Raising a lower bound a few operators at a time: the out-of-plane π electrons of the molecule BC=C=S with its C2–C3–S angle at 180°

The molecule C₂H₃BS (SMILES BC=C=S, with its heavy atoms numbered from the left), with its C2–C3–S angle set to 180°. Bond lengths in Å: C2–C3 1.30. We keep 4 electrons in 4 atom-centred combinations of RHF/6-31G* orbitals, and freeze the other 32. They are 1 = p(B), 2 = p(C2), 3 = p(C3), 4 = p(S).

Let a_p and b_p remove an up and a down electron from orbital p, and E_pq = a_p†a_q + b_p†b_q. Then H = Σ h_pq E_pq + ½ Σ (pq|rs) (E_pq E_rs − δ_qr E_ps) is defined by these rounded integrals, with h_pq = h_qp and (pq|rs) = (qp|rs) = (rs|pq). Any others are set to zero. That can drop small repulsion integrals. With that and the rounding, this H is only a model of the active space. Energies are in millihartree.
h11 = −659, h22 = −1115, h33 = −1351, h44 = −1246, h12 = −112, h13 = 7, h14 = −2, h23 = −147, h24 = 22, h34 = −123
(11|11) = 492, (11|22) = 291, (11|33) = 199, (11|44) = 131, (22|22) = 627, (22|33) = 344, (22|44) = 177, (33|33) = 645, (33|44) = 295, (44|44) = 482
(12|12) = 4, (23|23) = 6, (34|34) = 5
(11|12) = −4, (11|23) = −2, (11|34) = −2, (22|12) = −10, (22|13) = 2, (22|14) = −2, (22|23) = −8, (22|24) = 8, (22|34) = −8, (33|13) = −3, (33|23) = −10, (33|34) = −5, (44|23) = −5, (44|24) = 4, (44|34) = 4

E₀ is the lowest energy of this finite-basis H for 4 electrons with total spin 0. ⟨H⟩ is linear in the moments γ_pq = ⟨E_pq⟩ and Γ(pq|rs) = ⟨E_pq E_rs⟩ − δ_qr γ_ps, the spin-free one- and two-electron reduced density matrices (RDMs). As H is real, we can take the state to be real, with γ_pq = γ_qp and Γ(pq|rs) = Γ(rs|pq) = Γ(qp|sr). Minimizing ⟨H⟩ over all values of the moments that meet a chosen set of necessary conditions is a semidefinite program, and gives a lower bound (the variational 2-RDM method, or bootstrap).

Our operators are the excitations E_pq, the triplet excitations M_pq = √6 b_p†a_q, the singlet pairs S_pq = b_q a_p + b_p a_q, the triplet pairs T_pq = √6 a_q a_p, the hole pairs S† and T†, and c_p = √2 a_p and c†. The square roots only clear fractions. Averaging a state over all directions of its spin leaves γ and Γ unchanged, so we always do so, for trial states too. Then γ and Γ determine the averages of our operators' products. Normal ordering gives
⟨E_pq†E_rs⟩ = δ_pr γ_qs + Γ(qp|rs)
⟨M_pq†M_rs⟩ = 3δ_pr γ_qs − Γ(qp|rs) − 2Γ(qs|rp)
⟨S_pq†S_rs⟩ = Γ(pr|qs) + Γ(ps|qr)
⟨T_pq†T_rs⟩ = Γ(pr|qs) − Γ(ps|qr)
For holes, add 2δ_pq w_rs + 2δ_rs w_pq − δ_ps w_rq − δ_rq w_ps to each Γ(pq|rs), where w = δ − γ.

The N-representability conditions that we impose are:
- Sum rules, two for the number of electrons and one for the total spin: R = Σ γ_pp − 4, R_pq = Σ_r Γ(pq|rr) − 3γ_pq and V_pq = Σ_r Γ(pr|rq) are zero.
- Box bounds: 0 ≤ γ_pp ≤ 2, 0 ≤ Γ(pp|qq) ≤ 4, and any other γ is within ±1 and Γ within ±2.
- ⟨A†A⟩ ≥ 0 for each single operator A above.
- The square O†O has ⟨O†O⟩ ≥ 0 for every real combination O of the operators in a chosen basis, so that their moment matrix ⟨A†B⟩ is positive semidefinite. It has a block for each type of operator, and the constant 1 counts as type E. Complete blocks give the P (S, T), Q (S†, T†) and G (E, M) conditions.

This H is small enough to diagonalize, so we do that first. To make a trial state, we take the main kets of the exact lowest state, and optimize and round their amplitudes. This trial state, which we don't normalize, gives an upper bound. In its kets, pq creates the singlet pair a_p†b_q† + a_q†b_p†, and pp creates a_p†b_p†.
ψ = 200|23 44⟩ + 169|22 44⟩ + 111|33 44⟩ + 90|22 34⟩ − 90|24 33⟩ + 69|13 44⟩ + 65|12 44⟩ − 42|14 33⟩ + 40|12 34⟩ + 28|22 33⟩ + 16|12 33⟩ + 13|11 44⟩ + 12|11 34⟩ − 10|14 23⟩ − 7|14 22⟩ + 4|11 33⟩ + 2|11 24⟩ − 2|13 22⟩
Its energy is U ≈ −3528.188, and its correlation energy, counted from the determinant of its most occupied natural orbitals, is 22. The orbitals hold 0.17, 1.11, 0.98 and 1.74 electrons. By the gap we mean U minus the lower bound, and by a gain or loss a rise or fall of the lower bound. We also solve with complete blocks beforehand, and use that bound and E₀ to judge our progress and decide when to stop.

We start with these operators in the basis:
Complete blocks: S
The bound is then −3844.

At each step we look for single operators or small groups that would rule out the current minimizer, and shortlist them, mainly by cheap estimates that use ψ. We try each candidate by solving again, and keep the one that raises the bound most per operator. Those that we show or work through are picked afterwards: the winner, and a sample that favours large gains and violations. Choices are made before rounding, and ties or very near ties are broken arbitrarily. Gains, losses and computed bounds follow from the rounded gaps, so a very small gain or loss shows as zero. Moments, matrix entries, weights and other diagnostics are each rounded from unrounded values, so they can disagree in the last digits, or show as zero when small. Numbers are computed in floating point unless they are called proved. Proved bounds are rounded outwards, and the windows between them come from the printed numbers, as do percentages. By the minimizer we mean the optimal moments, taken near their analytic centre if they aren't unique.

The dual solution is a certificate: it writes ⟨H⟩ as the bound plus nonnegative terms, such as weighted squares. A term's slack is its value in ψ, so the slacks add up to the gap and show where the bound, or ψ, falls short. In a tight certificate, an operator's square can therefore have a large weight only if the operator nearly annihilates ψ. A certificate's split into squares isn't unique, so squares that we quote in different places can come from different splits. In tables, O combines the new operators, and perhaps some already in the basis, so that its square has a negative average at the minimizer.

Step 1. The gap is 316. We try 22 candidates, and show 9.
The off-diagonal moments that lower the minimizer's energy most, relative to ψ, are γ34 = 1 (0.50 in ψ; coefficient −246 in ⟨H⟩, counting every term with this moment), γ12 = 0.85 (0.42 in ψ; coefficient −224 in ⟨H⟩), γ23 = 1 (0.77 in ψ; coefficient −294 in ⟨H⟩) and Γ(22|34) = 2 (0.66 in ψ; coefficient −16 in ⟨H⟩).
add | O | ⟨O†O⟩ | in ψ | gain
E22, E44 | E44 − 0.9 E22 | −1.2 | 1.2 | 41
M14, M24, M34 | M24 + 0.9 M14 + 0.8 M34 | −11 | 1.8 | 41
M31, M43 | M31 + 0.5 M43 | −0.92 | 0.12 | 38
M32, M42 | M32 + M42 | −6.0 | 0.36 | 83
S22†, S23† | S22† + 0.6 S23† | −1.1 | 0.16 | 47
S33†, S34†, S44† | S34† + 0.9 S44† + 0.6 S33† | −4.8 | 0.03 | 153
T12, T23, T24 | T12 + 0.9 T24 − 0.7 T23 | −8.8 | 1.0 | 16
c1†, c2†, c3† | c2† + c3† + 0.8 c1† | −2.0 | 0.45 | 71
c2†, c3†, c4† | c3† + 0.9 c2† + 0.8 c4† | −2.2 | 0.23 | 103
We keep S33†, S34† and S44†. The operator S33† + 2 S34† puts an electron into the bonding combination of p(C3) and p(S), φ3 + 2φ4 (where φ_p is orbital p), which already holds 1.99 electrons. So its square averages to only 0.036 in ψ, against 0.81 for S33† alone. The new certificate has S33† in the square of S33† + 0.78 S34† − 0.28 S44†, with weight 38, and its cross terms with S33† supply −119 of the coefficient −246 of γ34 in ⟨H⟩.

Step 2. The gap is 162.9. We try 22 candidates, and show 11.
Slack in each block or other part of the certificate, leaving out any that rounds to zero: box bounds 59, single operators 35, S 61, S† 8.
Terms with most slack, taking at most one from each block: the square of S22 − 0.89 S13 − 0.75 S12 − 0.65 S34 + … with weight 16 has 30; 112(1 − γ23) has 25.
(a) The minimizer has γ44 = 1.21 (1.74 in ψ), Γ(23|44) = 2 (1.43 in ψ; coefficient −10 in ⟨H⟩), Γ(22|44) = 2.19, Γ(24|42) = −0.94, Γ(24|43) = −0.92, Γ(33|44) = 0.72 and Γ(34|43) = 0.22. For O = M24 + 0.8 M34,
⟨O†O⟩ = [3γ44 − 2Γ(22|44) − Γ(24|42)] + 0.64[3γ44 − 2Γ(33|44) − Γ(34|43)] − 1.6[2Γ(23|44) + Γ(24|43)] = 0.19 + 1.26 − 4.93 = −3.48, against 0.82 in ψ.
Adding M24 and M34 gains 19.7.
(b) The minimizer has γ23 = 1 (0.77 in ψ; coefficient −294 in ⟨H⟩), Γ(23|33) = 0.26 (0.36 in ψ; coefficient −20 in ⟨H⟩), Γ(33|33) = 0.20 (0.36 in ψ), γ22 = 1.18, γ33 = 0.96, Γ(22|33) = 0.63 and Γ(23|32) = 0.24. For O = S33† + 0.9 S23†,
⟨O†O⟩ = [4 − 4γ33 + 2Γ(33|33)] + 0.81[2 − γ22 − γ33 + Γ(22|33) + Γ(23|32)] + 1.8[2Γ(23|33) − 2γ23] = 0.56 + 0.59 − 2.66 = −1.51, against 0.11 in ψ.
Adding S23† gains 47.3.
Gains from other candidates: E31 and E33 → 26.2; E32 and E42 → 13.5; M24, M34 and M44 → 29.7; S22† → 17.3; S24† → 6.6; T13, T14 and T34 → 22.7; T23 and T24 → 15.4; T12†, T23† and T24† → 22.7; c1†, c2† and c3† → 70.3.
We keep S23†, which puts a singlet pair into p(C2) and p(C3). The operator S23† + 0.9 S33† puts an electron into the bonding combination of p(C2) and p(C3), φ2 + 0.9φ3, which already holds 1.82 electrons. So its square averages to only 0.15 in ψ, against 1.0 for S23† alone. The new certificate has S23† in the square of S33† + 0.56 S23† + 0.39 S34† − 0.23 S44†, with weight 54, and its cross terms with S23† supply −120 of the coefficient −294 of γ23 in ⟨H⟩.

Step 3. The gap is 115.6. We try 22 candidates, and show 7.
Terms with most slack: the square of S34 − 0.73 S23 − 0.65 S22 + 0.64 S33 + … with weight 27 has 34; 12(2 − Γ(22|34)) has 16.
Off the diagonal, the energy is lowered most by γ12 = 0.69 (0.42 in ψ; coefficient −224 in ⟨H⟩), γ23 = 0.89 (0.77 in ψ; coefficient −294 in ⟨H⟩), Γ(22|34) = 2 (0.66 in ψ; coefficient −16 in ⟨H⟩) and Γ(14|22) = 1.78 (−0.18 in ψ; coefficient −4 in ⟨H⟩).
The minimizer has Γ(12|23) = 1.31 (0.21 in ψ; coefficient 0 in ⟨H⟩) and Γ(13|22) = −0.82 (0.15 in ψ; coefficient 4 in ⟨H⟩). For A = T23† and B = T12†,
⟨A†A⟩ = 6 − 3γ22 − 3γ33 + Γ(22|33) − Γ(23|32) = 0
⟨A†B⟩ = 3γ13 + Γ(12|23) − Γ(13|22) = 3.64, ⟨B†B⟩ = 6 − 3γ11 − 3γ22 + Γ(11|22) − Γ(12|21) = 1.28
So O = A − 0.8B has ⟨O†O⟩ = −5.0, against 0.41 in ψ.
Adding T12† and T23† gains 7.2.
Other candidates:
add | O | ⟨O†O⟩ | in ψ | gain
S12†, S22† | S22† + 0.7 S12† | −1.1 | 0.41 | 51.6
S22† | S22† + 0.6 S23† | −0.85 | 0.16 | 32.6
T13, T14 | T14 + 0.8 T13 | −3.6 | 0.81 | 15.9
T13, T14, T34 | T14 − T34 + 0.9 T13 | −17 | 0.4 | 28.4
T12†, T23†, T24† | T12† − T23† + 0.9 T24† | −17 | 0.4 | 28.4
T13†, T14† | T14† + 0.8 T13† | −3.9 | 0.31 | 15.4
We keep S22†, which puts a singlet pair into p(C2). To see why S22† and S23† go together, note that S22†|33 44⟩ = −S23†|23 44⟩. These kets have amplitudes 111 and 200 in ψ, so they cancel in S22† + 0.56 S23†. Its square averages to 0.17 in ψ, against 0.56 for S22† alone. The new certificate has S22† in the square of S22† + 0.74 S23† − 0.46 S34† + 0.14 S44† + …, with weight 39, and its cross terms with S22† supply −116 of the coefficient −294 of γ23 in ⟨H⟩.

Step 4. The gap is 83.0. We try 22 candidates, and show 7.
Off the diagonal, the energy is lowered most by γ12 = 0.77 (0.42 in ψ; coefficient −224 in ⟨H⟩), Γ(22|34) = 2 (0.66 in ψ; coefficient −16 in ⟨H⟩), Γ(14|22) = 1.55 (−0.18 in ψ; coefficient −4 in ⟨H⟩) and Γ(23|44) = 2 (1.43 in ψ; coefficient −10 in ⟨H⟩).
The minimizer has Γ(13|44) = 2 (0.49 in ψ; coefficient 0 in ⟨H⟩) and Γ(13|41) = 1.51 (−0.11 in ψ; coefficient 0 in ⟨H⟩). For A = T14†, B = T34† and C = T13†,
⟨A†A⟩ = 6 − 3γ11 − 3γ44 + Γ(11|44) − Γ(14|41) = 0.06
⟨A†B⟩ = −3γ13 + Γ(13|44) − Γ(14|43) = 2.33, ⟨B†B⟩ = 6 − 3γ33 − 3γ44 + Γ(33|44) − Γ(34|43) = 0
⟨A†C⟩ = −3γ34 + Γ(11|34) − Γ(13|41) = −3.94, ⟨B†C⟩ = 3γ14 + Γ(13|34) − Γ(14|33) = 3.28, ⟨C†C⟩ = 6 − 3γ11 − 3γ33 + Γ(11|33) − Γ(13|31) = 3.27
So O = A − 0.9B + 0.8C has ⟨O†O⟩ = −13, against 0.4 in ψ.
Adding T13†, T14† and T34† gains 30.8.
Other candidates:
add | O | ⟨O†O⟩ | in ψ | gain
E32, E42 | E42 + 0.7 E32 | −1.9 | 0.09 | 18.8
M32, M42 | M42 + 0.7 M32 | −2.1 | 0.07 | 20.2
S12† | S22† + 0.9 S12† | −1.2 | 0.53 | 19.0
T13, T14, T34 | T14 − T34 + 0.9 T13 | −17 | 0.4 | 29.7
T23, T24 | T23 − 0.7 T24 | −3.9 | 0.16 | 19.4
T12†, T23†, T24† | T12† − T23† + 0.9 T24† | −17 | 0.4 | 29.7
We keep S12†, which puts a singlet pair into p(B) and p(C2).

Step 5. The gap is 64.0. We try 22 candidates, and show 8.
Slack by part: box bounds 32, single operators 19, S 11, S† 2.
The minimizer has Γ(14|43) = −1.88 (−0.34 in ψ; coefficient 0 in ⟨H⟩), Γ(13|44) = 2 (0.49 in ψ; coefficient 0 in ⟨H⟩), Γ(11|44) = 0.14, Γ(14|41) = 0.14, Γ(33|44) = 1.42 and Γ(34|43) = −0.45. For O = T14 − 0.8 T34,
⟨O†O⟩ = [Γ(11|44) − Γ(14|41)] + 0.64[Γ(33|44) − Γ(34|43)] − 1.6[Γ(13|44) − Γ(14|43)] = 0.00 + 1.20 − 6.21 = −5.01, against 0.41 in ψ.
Adding T14 and T34 would constrain Γ(13|44), whose box-bound term has slack 6. They gain 7.7.
Other candidates:
add | O | ⟨O†O⟩ | in ψ | gain
E13, E22, E43 | E43 − 0.9 E13 − 0.7 E22 | −6.2 | 0.73 | 24.8
E22, E43 | E43 − 0.8 E22 | −1.8 | 0.36 | 13.5
M32, M42 | M42 + 0.7 M32 | −2.0 | 0.07 | 20.0
T12, T23, T24 | T23 − 0.9 T12 − 0.8 T24 | −14 | 0.4 | 33.0
T13, T14, T34 | T14 − T34 + 0.9 T13 | −17 | 0.4 | 27.1
T12†, T23†, T24† | T12† − T23† + 0.9 T24† | −17 | 0.4 | 27.1
T23†, T24† | T23† − 0.8 T24† | −3.2 | 0.81 | 13.8
We keep T12, T23 and T24. Note that T23|24 33⟩ = −T24|23 44⟩. These kets have amplitudes −90 and 200 in ψ, so they cancel in T23 − 0.45 T24. Its square averages to 0.017 in ψ, against 0.61 for T23 alone. The new certificate has T24 in the square of T23 − 0.33 T12 − 0.2 T24, with weight 15, and its cross terms with T24 supply −6.0 of the coefficient −16 of Γ(22|34) in ⟨H⟩.

If a square averages to −v at the minimizer, forcing it up to zero should raise the bound by about kv²/2, where k is its stiffness. A new operator often gains more than that, since it allows other squares too. One extra solve gives the stiffness of every square: 1/k = gᵀ(∇²Φ)⁻¹g, where g is the gradient of that average with respect to the independent moments, and Φ = −μ Σ log det is the interior-point solver's barrier, summed over the blocks and scalar inequalities, at the central path's point with μ = gap/200. These estimates can be a poor guide, so we leave them out at steps where box bounds account for much of the gap.

Step 6. The gap is 31.0. We try 23 candidates, and show 11.
Terms with most slack: the square of E31 with weight 32 has 5; the square of S12 + 0.62 S34 + 0.56 S13 − 0.48 S33 + … with weight 40 has 5.
(a) The minimizer has Γ(23|42) = −0.25 (−0.61 in ψ; coefficient 0 in ⟨H⟩) and Γ(22|34) = 0.36 (0.66 in ψ; coefficient −16 in ⟨H⟩). For A = T23† and B = T24†,
⟨A†A⟩ = 6 − 3γ22 − 3γ33 + Γ(22|33) − Γ(23|32) = 0
⟨A†B⟩ = −3γ34 + Γ(22|34) − Γ(23|42) = −0.96, ⟨B†B⟩ = 6 − 3γ22 − 3γ44 + Γ(22|44) − Γ(24|42) = 0.89
So O = A + 0.6B has ⟨O†O⟩ = −0.83, against 0.14 in ψ.
Adding T23† and T24† would give the enlarged matrix the lowest eigenvalue −0.62, whose eigenvector's square has stiffness 40, which suggests a gain of 7.7. They gain 11.3.
(b) The minimizer has Γ(24|43) = −1.62 (−0.87 in ψ; coefficient 0 in ⟨H⟩), Γ(23|44) = 2 (1.43 in ψ; coefficient −10 in ⟨H⟩), Γ(22|44) = 2.09, Γ(24|42) = −1.05, Γ(33|44) = 1.43 and Γ(34|43) = −0.44. For O = T34 − 0.8 T24,
⟨O†O⟩ = [Γ(33|44) − Γ(34|43)] + 0.64[Γ(22|44) − Γ(24|42)] − 1.6[Γ(23|44) − Γ(24|43)] = 1.87 + 2.01 − 5.79 = −1.91, against 0.23 in ψ.
Adding T34 would give eigenvalue −1.2 and stiffness 6.0, so we expect 4.3. It gains 3.5.
Gains from other candidates: E21 and E31 → 5.2; E31 and E41 → 10.8; M22 and M31 → 4.8; M23, M32 and M44 → 3.1; S11† → 3.3; T13 → 4.5; T12† and T13† → 3.5; T12† and T23† → 9.6; T14†, T24† and T34† → 4.5.
We keep T23† and T24†. The operator T23† + 2 T24† puts an electron into the bonding combination of p(C3) and p(S), φ3 + 2φ4, which already holds 1.99 electrons. So its square averages to only 0.054 in ψ, against 0.35 for T23† alone. The new certificate has T23† in the square of T23† + 0.69 T24†, with weight 22, and its cross terms with T23† supply −91 of the coefficient −246 of γ34 in ⟨H⟩.

Step 7. The gap is 19.68. We try 23 candidates, and show 8.
Slack by part: box bounds 3.4, S 8.6, S† 3.6, T 1.6, T† 2.5.
Terms with most slack: the square of S23 − 0.96 S34 + 0.92 S24 + 0.64 S44 + … with weight 16 has 3.8; 6.0(2 − Γ(23|44)) has 3.4.
(a) The minimizer has Γ(24|43) = −1.59 (−0.87 in ψ; coefficient 0 in ⟨H⟩), Γ(23|44) = 2 (1.43 in ψ; coefficient −10 in ⟨H⟩), Γ(22|44) = 1.91, Γ(24|42) = −0.90, Γ(33|44) = 1.46 and Γ(34|43) = −0.44. For O = T34 − 0.9 T24,
⟨O†O⟩ = [Γ(33|44) − Γ(34|43)] + 0.81[Γ(22|44) − Γ(24|42)] − 1.8[Γ(23|44) − Γ(24|43)] = 1.90 + 2.28 − 6.46 = −2.28, against 0.24 in ψ.
Adding T34 would give eigenvalue −1.3 and stiffness 0.57, so we expect 0.48. It gains 3.75.
(b) The minimizer has γ12 = 0.51 (0.42 in ψ; coefficient −224 in ⟨H⟩). For A = S22†, B = S12†, C = S34† and D = S11†,
⟨A†A⟩ = 4 − 4γ22 + 2Γ(22|22) = 0.52
⟨A†B⟩ = −2γ12 + 2Γ(12|22) = −0.525, ⟨B†B⟩ = 2 − γ11 − γ22 + Γ(11|22) + Γ(12|21) = 0.90
⟨A†C⟩ = 2Γ(23|24) = −0.18, ⟨B†C⟩ = Γ(13|24) + Γ(14|23) = −0.16, ⟨C†C⟩ = 2 − γ33 − γ44 + Γ(33|44) + Γ(34|43) = 0.38
⟨A†D⟩ = 2Γ(12|12) = 0.04, ⟨B†D⟩ = −2γ12 + 2Γ(11|12) = −1.00, ⟨C†D⟩ = 2Γ(13|14) = −0.02, ⟨D†D⟩ = 4 − 4γ11 + 2Γ(11|11) = 2.95
So O = A + 0.9B + 0.7C + 0.3D has ⟨O†O⟩ = −0.22, against 0.13 in ψ.
Adding S11† would give eigenvalue −0.10 and stiffness 820, so we expect 4.1. It gains 4.26.
(c) The minimizer has Γ(24|43) = −1.59 (−0.87 in ψ; coefficient 0 in ⟨H⟩) and Γ(23|44) = 2 (1.43 in ψ; coefficient −10 in ⟨H⟩). For A = T34† and B = T24†,
⟨A†A⟩ = 6 − 3γ33 − 3γ44 + Γ(33|44) − Γ(34|43) = 0.00
⟨A†B⟩ = −3γ23 + Γ(23|44) − Γ(24|43) = 1.43, ⟨B†B⟩ = 6 − 3γ22 − 3γ44 + Γ(22|44) − Γ(24|42) = 0.53
So O = A − 0.8B has ⟨O†O⟩ = −1.9, against 0.15 in ψ.
Adding T34† would give eigenvalue −1.2 and stiffness 0.87, so we expect 0.63. It gains 4.14.
Gains from other candidates: E12 and E13 → 3.09; E21 and E31 → 3.58; S13† → 3.28; S14† → 2.64; T13 → 4.14.
We keep S11†, which puts a singlet pair into p(B).

Step 8. The gap is 15.42. We try 23 candidates, and show 7.
Off the diagonal, the energy is lowered most by γ12 = 0.47 (0.42 in ψ; coefficient −224 in ⟨H⟩), γ34 = 0.54 (0.50 in ψ; coefficient −246 in ⟨H⟩), Γ(23|44) = 2 (1.43 in ψ; coefficient −10 in ⟨H⟩) and Γ(12|22) = 0.246 (0.211 in ψ; coefficient −20 in ⟨H⟩).
add | lowest eigenvector of the enlarged matrix | eigenvalue −v | eigenvector's square in ψ | k | kv²/2 | gain
E12, E13 | 0.8 E13 − 0.7 E12 | −0.42 | 0.25 | 190 | 17 | 2.49
E21, E31 | 0.8 E31 − 0.6 E21 | −0.49 | 0.15 | 160 | 19 | 3.08
E23, E32, E44 | 0.6 E44 − 0.6 E23 − 0.5 E32 | −0.67 | 0.19 | 110 | 25 | 2.94
S13† | 0.6 S33† + 0.5 S13† + 0.4 S23† + 0.4 S12† + … | −0.12 | 0.019 | 150 | 1.1 | 2.19
T13 | 0.7 T12 + 0.7 T13 − 0.3 T23 + 0.1 T24 | −1.2 | 0.05 | 0.19 | 0.14 | 3.66
T34 | 0.7 T34 − 0.7 T24 + 0.3 T23 + … | −1.3 | 0.12 | 0.29 | 0.25 | 3.46
T13† | 0.8 T23† + 0.5 T24† + 0.2 T13† | −0.11 | 0.007 | 0.21 | <0.01 | 0.00
We keep T13, which takes a triplet pair from p(B) and p(C3).

Step 9. The gap is 11.76. We try 22 candidates, and show 8.
Slack by part: S 6.0, S† 2.2, T 1.7, T† 1.9.
Terms with most slack: the square of S23 − 0.84 S33 + 0.48 S24 − 0.38 S22 + … with weight 33 has 3.2; the square of T23† + 0.84 T24† with weight 24 has 1.9; the square of S22† + 0.94 S23† + 0.79 S33† + 0.69 S44† + … with weight 24 has 1.4.
add | eigenvector | −v | in ψ | k | kv²/2 | gain
M21, M41, M42 | 0.7 M41 − 0.7 M21 + 0.2 M42 | −0.38 | 0.027 | 0.13 | 0.01 | 0.04
M21, M42 | 0.8 M21 − 0.6 M42 | −0.050 | 0.058 | 35 | 0.04 | 0.04
S13†, S14†, S24† | 0.5 S14† + 0.5 S13† + 0.4 S22† + 0.4 S23† + … | −0.23 | 0.004 | 34 | 0.90 | 4.27
S24† | 0.8 S24† − 0.5 S33† − 0.3 S22† − 0.2 S23† + … | −0.10 | 0.005 | 140 | 0.70 | 2.80
T14 | 0.7 T14 + 0.6 T12 + 0.4 T23 − 0.3 T24 + … | −0.58 | 0.045 | 0.028 | <0.01 | 0.91
T12† | 0.9 T23† − 0.3 T12† + 0.2 T24† | −0.017 | 0.029 | 110 | 0.02 | 0.02
T13† | 0.9 T23† + 0.4 T13† − 0.3 T24† | −0.030 | 0.0091 | 40 | 0.02 | 0.91
T34† | 0.7 T34† + 0.6 T23† + 0.2 T24† | −0.43 | 0.11 | 0.036 | <0.01 | 0.00
We keep S24†, which puts a singlet pair into p(C2) and p(S). Note that S24†|24 33⟩ = −S33†|22 44⟩. These kets have amplitudes −90 and 169 in ψ, so they cancel in S24† − 0.53 S33†. Its square averages to 0.021 in ψ, against 0.21 for S24† alone. The new certificate has S24† in the square of S24† − 0.48 S33† − 0.21 S34† + 0.2 S23† + …, with weight 37.

Step 10. The gap is 8.96. We try 22 candidates, and show 9.
add | eigenvector | −v | in ψ | k | kv²/2 | gain
E11, E32, E42 | 0.8 E42 + 0.5 E11 + 0.3 E32 | −0.20 | 0.071 | 0.12 | <0.01 | 1.81
E31, E41 | 0.8 E31 + 0.6 E41 | −0.030 | 0.034 | 2300 | 1.0 | 0.91
E32, E42 | 0.9 E42 + 0.4 E32 | −0.022 | 0.0065 | 7400 | 1.8 | 1.81
M21, M42 | 0.8 M21 − 0.6 M42 | −0.047 | 0.059 | 87 | 0.10 | 0.11
S13†, S14† | 0.5 S14† + 0.5 S13† + 0.4 S23† + 0.4 S22† + … | −0.19 | 0.004 | 58 | 1.0 | 1.47
S14† | 0.7 S22† + 0.5 S14† + 0.4 S23† − 0.2 S44† + … | −0.12 | 0.017 | 110 | 0.79 | 1.12
T14 | 0.7 T14 + 0.6 T12 + 0.4 T23 − 0.3 T24 + … | −0.57 | 0.046 | 0.021 | <0.01 | 0.84
T13† | 0.9 T23† + 0.4 T13† − 0.3 T24† | −0.032 | 0.010 | 41 | 0.02 | 0.84
T34† | 0.7 T34† + 0.6 T23† + 0.2 T24† | −0.41 | 0.11 | 0.027 | <0.01 | 0.00
We keep S14†, which puts a singlet pair into p(B) and p(S).

Step 11. The gap is 7.84. We try 22 candidates, and show 11.
Slack by part: S 1.6, S† 2.4, T 1.7, T† 2.1.
Terms with most slack: the square of T23† + 0.78 T24† with weight 23 has 2.1; the square of S22† + 0.98 S12† + 0.81 S34† − 0.62 S24† + … with weight 24 has 1.5; the square of S12 − 0.91 S23 + 0.91 S33 − 0.55 S34 + … with weight 46 has 1.2.
(a) The minimizer has Γ(11|24) = −0.32 (−0.02 in ψ; coefficient 0 in ⟨H⟩), Γ(12|41) = 0.19 (−0.06 in ψ; coefficient 0 in ⟨H⟩), Γ(11|22) = 0.13, Γ(11|44) = 0.28, Γ(12|21) = 0.13 and Γ(14|41) = 0.01. For O = T12 + 0.8 T14,
⟨O†O⟩ = [Γ(11|22) − Γ(12|21)] + 0.64[Γ(11|44) − Γ(14|41)] + 1.6[Γ(11|24) − Γ(12|41)] = 0.00 + 0.17 − 0.82 = −0.65, against 0.30 in ψ.
Adding T14 would give eigenvalue −0.58 and stiffness 0.019, so we expect less than 0.01. It gains 0.36.
(b) The minimizer has Γ(24|42) = −0.892 (−0.82 in ψ; coefficient 0 in ⟨H⟩), γ22 = 1.107, Γ(23|32) = 0.27 and Γ(23|42) = −0.578. For O = E42 + 0.4 E32,
⟨O†O⟩ = [γ22 + Γ(24|42)] + 0.16[γ22 + Γ(23|32)] + 0.8Γ(23|42) = 0.215 + 0.220 − 0.462 = −0.027, against 0.010 in ψ.
Adding E32 and E42 would give eigenvalue −0.023 and stiffness 5500, so we expect 1.5. They gain 1.82.
(c) The minimizer has Γ(24|33) = −0.18 (−0.50 in ψ; coefficient 0 in ⟨H⟩) and Γ(23|34) = 0.33 (0.60 in ψ; coefficient 0 in ⟨H⟩). For A = T23, B = T24 and C = T34,
⟨A†A⟩ = Γ(22|33) − Γ(23|32) = 0.54
⟨A†B⟩ = Γ(22|34) − Γ(23|42) = 1.22, ⟨B†B⟩ = Γ(22|44) − Γ(24|42) = 2.78
⟨A†C⟩ = Γ(23|34) − Γ(24|33) = 0.51, ⟨B†C⟩ = Γ(23|44) − Γ(24|43) = 2.29, ⟨C†C⟩ = Γ(33|44) − Γ(34|43) = 1.97
So O = A − B + 0.8C has ⟨O†O⟩ = −0.71, against 0.26 in ψ.
Adding T34 would give eigenvalue −0.29 and stiffness 0.051, so we expect less than 0.01. It gains 0.00.
Gains from other candidates: E21, E24 and E41 → 0.00; E21, E41 and E44 → 0.00; E41 and E42 → 0.00; M21 and M41 → 0.00; M32 and M41 → 0.00; S13† → 0.35; T13† → 0.36; T34† → 0.00.
We keep E32 and E42. The operator E32 + 2 E42 puts an electron into the bonding combination of p(C3) and p(S), φ3 + 2φ4, which already holds 1.99 electrons. So its square averages to only 0.035 in ψ, against 1.3 for E32 alone. The new certificate has E32 in the square of E42 + 0.43 E32, with weight 110.

Step 12. The gap is 6.02. We try 28 candidates, and show 9.
(a) The minimizer has Γ(14|33) = −0.50 (−0.28 in ψ; coefficient 0 in ⟨H⟩), Γ(13|34) = 0.45 (0.28 in ψ; coefficient 0 in ⟨H⟩), Γ(11|33) = 0.25, Γ(13|31) = −0.09, Γ(33|44) = 1.52 and Γ(34|43) = −0.52. For O = T13 − 0.4 T34,
⟨O†O⟩ = [Γ(11|33) − Γ(13|31)] + 0.16[Γ(33|44) − Γ(34|43)] − 0.8[Γ(13|34) − Γ(14|33)] = 0.340 + 0.326 − 0.760 = −0.094, against 0.056 in ψ.
Adding T34 would give eigenvalue −0.33 and stiffness 0.043, so we expect less than 0.01. It gains 0.15.
(b) The minimizer has Γ(12|43) = 0.02 (0.24 in ψ; coefficient 0 in ⟨H⟩) and Γ(13|32) = −0.02 (0.04 in ψ; coefficient 0 in ⟨H⟩). For A = S33†, B = S23†, C = S13† and D = S14†,
⟨A†A⟩ = 4 − 4γ33 + 2Γ(33|33) = 0.780
⟨A†B⟩ = −2γ23 + 2Γ(23|33) = −0.8073, ⟨B†B⟩ = 2 − γ22 − γ33 + Γ(22|33) + Γ(23|32) = 0.989
⟨A†C⟩ = −2γ13 + 2Γ(13|33) = −0.2777, ⟨B†C⟩ = −γ12 + Γ(12|33) + Γ(13|32) = −0.078, ⟨C†C⟩ = 2 − γ11 − γ33 + Γ(11|33) + Γ(13|31) = 0.948
⟨A†D⟩ = 2Γ(13|43) = 0.146, ⟨B†D⟩ = Γ(12|43) + Γ(13|42) = 0.031, ⟨C†D⟩ = −γ34 + Γ(11|34) + Γ(13|41) = −0.539, ⟨D†D⟩ = 2 − γ11 − γ44 + Γ(11|44) + Γ(14|41) = 0.348
So O = A + 0.8B + 0.6C + 0.4D has ⟨O†O⟩ = −0.012, against 0.0093 in ψ.
Adding S13† would give eigenvalue −0.011 and stiffness 3400, so we expect 0.21. It gains 0.47.
(c) The minimizer has Γ(11|24) = −0.31 (−0.02 in ψ; coefficient 0 in ⟨H⟩), Γ(12|41) = 0.19 (−0.06 in ψ; coefficient 0 in ⟨H⟩), Γ(11|22) = 0.12, Γ(11|44) = 0.29, Γ(12|21) = 0.12 and Γ(14|41) = −0.03. For O = T12 + 0.7 T14,
⟨O†O⟩ = [Γ(11|22) − Γ(12|21)] + 0.49[Γ(11|44) − Γ(14|41)] + 1.4[Γ(11|24) − Γ(12|41)] = 0.00 + 0.16 − 0.70 = −0.54, against 0.24 in ψ.
Adding T14 would give eigenvalue −0.57 and stiffness 0.015, so we expect less than 0.01. It gains 0.00.
Gains from other candidates: E33 → 0.00; E43 → 0.29; M21, M41 and M43 → 0.00; T12† → 0.19; T13† → 0.00; T34† → 0.00.
We keep S13†, which puts a singlet pair into p(B) and p(C3). The new certificate has S13† in the square of S23† + 0.8 S33† + 0.53 S22† + 0.25 S13† + …, with weight 57.

Step 13. The gap is 5.55. We try 26 candidates, and show 9.
Slack by part: E 0.7, S 0.8, S† 2.2, T 0.6, T† 1.3.
Terms with most slack: the square of T23† + 0.94 T24† with weight 22 has 1.3; the square of S34† + 0.6 S22† + 0.55 S12† − 0.43 S23† + … with weight 47 has 1.0.
add | eigenvector | −v | in ψ | k | kv²/2 | gain
E12 | 0.9 E42 + 0.4 E32 + 0.06 E12 | −0.0041 | 0.013 | 8000 | 0.07 | 0.14
E33, E34 | 0.6 E32 + 0.6 E42 − 0.5 E33 + 0.3 E34 | −0.22 | 0.045 | 0.067 | <0.01 | 0.28
E41 | 0.8 E42 − 0.6 E41 + 0.1 E32 | −0.0024 | 0.015 | 6.5 | <0.01 | 0.00
E43 | 0.9 E42 + 0.4 E32 + 0.09 E43 | −0.0039 | 0.0079 | 29000 | 0.22 | 0.29
M21, M41, M43 | 0.8 M41 − 0.6 M21 − 0.3 M43 | −0.29 | 0.049 | 0.058 | <0.01 | 0.00
T14 | 0.7 T14 + 0.6 T12 + 0.4 T23 − 0.3 T24 + … | −0.56 | 0.043 | 0.014 | <0.01 | 0.00
T34 | 0.6 T23 + 0.5 T34 − 0.5 T24 − 0.4 T13 + … | −0.34 | 0.11 | 0.040 | <0.01 | 0.13
T12† | 0.9 T24† + 0.4 T12† + 0.1 T23† | −0.085 | 0.083 | 36 | 0.13 | 0.18
T34† | 0.7 T34† + 0.6 T23† + 0.3 T24† | −0.41 | 0.11 | 0.017 | <0.01 | 0.00
We keep E43, which moves an electron from p(C3) to p(S). The new certificate has E43 in the square of E42 + 0.43 E32 + 0.06 E43, with weight 110.

Step 14. The gap is 5.26. We try 25 candidates, and show 5.
Gains from some candidates: E21, E41 and E44 → 0.14; E41 and E44 → 0.14; M31 and M32 → 0.06; T34 → 0.11; T12† → 0.18.
A larger group can help where its members can't. So when progress is slow, we may also add many of a block's operators at once, and repeatedly drop those that the certificate needs least. Of the groups along the way that are small enough for one step (never over 14) and keep over 15% of the gain that the pruning starts with, we take the one that gains most per operator. Blocks that are hardly violated or lack fewer than four operators are left out. A dash means that the operators added gain too little to be worth pruning, or that pruning left no such group.
block | lowest eigenvalue if complete | missing operators | gain from all | group left by pruning | its gain | per operator
E | −1.2 | 14 | 4.37 | E22, E23, E24, E33, E44 | 2.09 | 0.42
M | −1.2 | 16 | 2.32 | M12, M13, M14, M21, M23, M24, M31, M32, M33, M34, M41, M42, M44 | 2.23 | 0.17
T† | −1.6 | 4 | 0.18 | – | – | –
We keep E22, E23, E24, E33 and E44.

Steps 15 to 17, showing only what we keep:
step | gap | add | O | ⟨O†O⟩ | in ψ | gain
15 | 3.17 | E12 | E43 + 0.6 E12 − 0.5 E44 | −0.42 | 0.63 | 0.36
16 | 2.809 | E21 | E21 + 0.8 E43 − 0.7 E22 | −0.30 | 0.049 | 0.305
17 | 2.504 | E14, E31 | E31 − 0.5 E32 + 0.2 E24 + 0.2 E33 + 0.06 E14 | −0.021 | 0.023 | 0.852

With 28 operators added, the bound is −3529.840 and the gap is 1.652. We stop here to keep the program small.

To judge what completing one block would gain, we can add up kv²/2 over the negative eigenvectors that it would have at the last minimizer:
block | lowest eigenvalue | Σ kv²/2 | gain
E | −0.018 | 0.60 | 0.760
M | −0.043 | 1.0 | 1.039
T | −0.016 | 0.15 | 0.253
T† | −0.016 | 0.15 | 0.253
Completing every block, which gives all of P, Q and G, would leave a gap of 0.334. Adding the T1 and T2 conditions as well, ⟨O†O + OO†⟩ ≥ 0 for every cubic O, would leave 0.015.

For a proof in whole numbers, we take the conditions that we chose, and leave out operators or split blocks wherever that loses little. We then search for whole numbers near their sum-of-squares certificate for 20⟨H⟩, by lattice reduction and simulated annealing. Each Gram matrix Z below is given by its lower triangle. It is positive semidefinite, since in Gaussian elimination every pivot is positive, and so Σ Z_AB ⟨A†B⟩ ≥ 0.

E42: 1473
E22: −512 843
E31: −38 −481 629
E32: 585 274 −458 606
E21: 718 −243 83 257 422
E23: −133 −465 398 −426 −73 411
E43: −65 409 −344 274 −38 −303 261
E44: 413 −434 180 −37 180 187 −188 249
E33: −276 −143 206 −289 −126 210 −130 23 142
E24: −114 215 −80 65 −26 −124 100 −116 −36 67
E12: −101 47 30 −44 −34 3 1 −37 18 18 13
E14: −102 −11 54 −80 −44 47 −28 −10 38 −1 9 12
Pivots: 1473, 665, 261, 1.2, 21, 2.2, 5.8, 0.07, 0.13, 0.24, 0.22, 0.07

S11: 1948
S12: −36 997
S33: 53 −33 800
S22: −144 −609 297 782
S23: −104 193 −652 −531 694
S34: −8 6 −600 −187 470 458
S14: 91 447 73 −267 22 −54 370
S13: 221 −35 −97 −211 165 50 −11 199
S24: −33 −171 239 306 −299 −174 −127 −85 177
S44: 0 37 173 35 −133 −133 41 −15 43 41
Pivots: 1948, 996, 798, 297, 5.7, 3.0, 126, 0.80, 0.08, 0.05

S44†: 2193
S33†: −148 1529
S34†: 490 838 1512
S22†: 22 −54 221 1136
S23†: 83 679 256 634 820
S12†: 14 −166 74 732 355 491
S14†: 22 99 193 −101 16 −33 434
S24†: 267 −376 169 341 7 278 181 410
S13†: 29 193 −11 81 243 61 214 61 203
S11†: 0 −53 −19 181 89 121 −33 55 8 32
Pivots: 2193, 1519, 903, 1067, 24, 2.8, 121, 1.1, 0.08, 0.02

T12: 898
T23: −292 151
T13: 179 −103 74
T24: 59 −34 23 8
Pivots: 898, 56, 2.5, 0.06

Sum rules: −10825 R + 718 R11 − 394 R12 − 638 R13 − 154 R14 + 2715 R22 − 490 R23 − 828 R24 + 2786 R33 − 486 R34 + 1098 R44 + 179 V11 − 106 V12 − 278 V13 − 78 V14 − 1124 V22 + 140 V23 − 846 V24 − 1136 V33 − 406 V34 − 995 V44
Subtract the averages of all these from 20⟨H⟩. For example, these coefficients of 20⟨H⟩ split as follows:
γ12: −4480 = −1402 (E) − 4260 (S†) + 1182 (sum rules)
γ23: −5880 = −1638 (E) − 5712 (S†) + 1470 (sum rules)
γ24: 880 = 1274 (E) − 2878 (S†) + 2484 (sum rules)
γ34: −4920 = −624 (E) − 5754 (S†) + 1458 (sum rules)
Γ(22|23): −320 = −382 (E) − 2124 (S) + 2536 (S†) − 350 (sum rules)
Γ(22|34): −320 = 818 (E) − 598 (S) + 14 (S†) − 68 (T) − 486 (sum rules)
Γ(23|44): −200 = 300 (E) − 348 (S) + 338 (S†) − 490 (sum rules)
The remainder is −70600 + 4γ11 − γ44 + 63Γ(11|11) + Γ(11|22), which by the box bounds is at least −70602.
So E₀ ≥ −70602/20. The computed bound was −3529.840, so this shorter proof gives up 0.260.

With the trial state, we have proved −3530.100 ≤ E₀ ≤ −3528.188, a window of 1.912, or 8.7% of ψ's correlation energy. Our earlier diagonalization gave E₀ ≈ −3528.203, so the lower bound is off by 1.897 and the upper by 0.015.